Is there a bond in the 12oφ state of CH⁶⁺?

An electron in ℝ³ has H = −½Δ − 6/r_A − 1/r_B in atomic units, with A and B fixed R apart. In ξ = (r_A+r_B)/R and η = (r_B−r_A)/R, the level that becomes 12o in the united atom, 12oφ, has axial angular momentum m = 3, no node in ξ and 8 nodes in η. With its energy E(R), does W = E + 6/R have a well, or dip under its limit at infinite R?

Bounds are rounded outwards (lower ones down, upper ones up), with distances after "good to" rounded up. The percentage and the limit on t come from the printed numbers, and are rounded down.

The levels 4fφ, 5gφ, … differ only in η nodes and never cross. At large R the first 8 go to A's n = 4 to 11, so 12oφ ends at −1/8 on A, with n = 12 and parabolic numbers n₁ = 0, n₂ = 8. There W ≈ −1/8 + 5/R − 24/R² − 482/R³ (uncertified), which repels at long range through the charges 1 and 5 of the fragments.

With E = −2p²/R², 2r_Ar_B(H−E) is the sum of X = −∂(ξ²−1)∂ + 9/(ξ²−1) + p²(ξ²−1) − 7Rξ on ξ > 1 and Y = −∂(1−η²)∂ + 9/(1−η²) + p²(1−η²) − 5Rη on |η| < 1. X's lowest eigenvalue α and Y's ninth β grow with p and cancel at the level, so 12oφ lies above a trial energy exactly when α + β > 0 there. On Laguerre and Legendre series, X and Y are diagonal plus a sum of squares. Dropping the squares beyond a cut gives exact floors under α and β, and zeroing the coefficients beyond it gives ceilings. At R = 39, cuts at N Laguerre and L Legendre terms give:
N | L | W ≥ | W ≤ | above −1/8?
2 | 10 | −0.322 | 0.036 | undecided
3 | 12 | −0.155 | 0.008 | undecided
3 | 14 | −0.104 | −0.007 | yes
3 | 16 | −0.045 | −0.015 | yes
3 | 18 | −0.030 | −0.020 | yes
4 | 20 | −0.023 | −0.021 | yes

By the virial theorem the product RE falls as R grows, with slope −⟨−½Δ⟩. So a floor under E at R keeps W ≥ −1/8 inwards as far as (RE + 6)/(−1/8). From R = 150:
E(150) ≥ −0.133, so RW ≥ 150×(−0.133) + 6 = −13.95, good to 112.
E(112) ≥ −0.137, so RW ≥ 112×(−0.137) + 6 = −9.344, good to 75.
E(75) ≥ −0.145, so RW ≥ 75×(−0.145) + 6 = −4.875, good to 39.
E(39) ≥ −0.176, so RW ≥ 39×(−0.176) + 6 = −0.864, good to 7.
E(7) ≥ −0.172, so RW ≥ 7×(−0.172) + 6 = 4.796, which isn't negative.
These 5 steps (80 ms) prove W ≥ −1/8 for all R ≤ 150. They exclude neither a well above −1/8 nor one beyond 150. The 5/R alone would allow steps of 5/(1/8) ≈ 40; the first is 38, and the shortest but the last 32.

At R = 39, E ≤ −0.1755 lies at least 0.0505 under −1/8, which is at least 32.8% of the repulsion 6/39. Multiplying both charges by t and dividing R by t multiplies E by t² and the repulsion by t³, so 12oφ would dip under its limit for t < 0.328.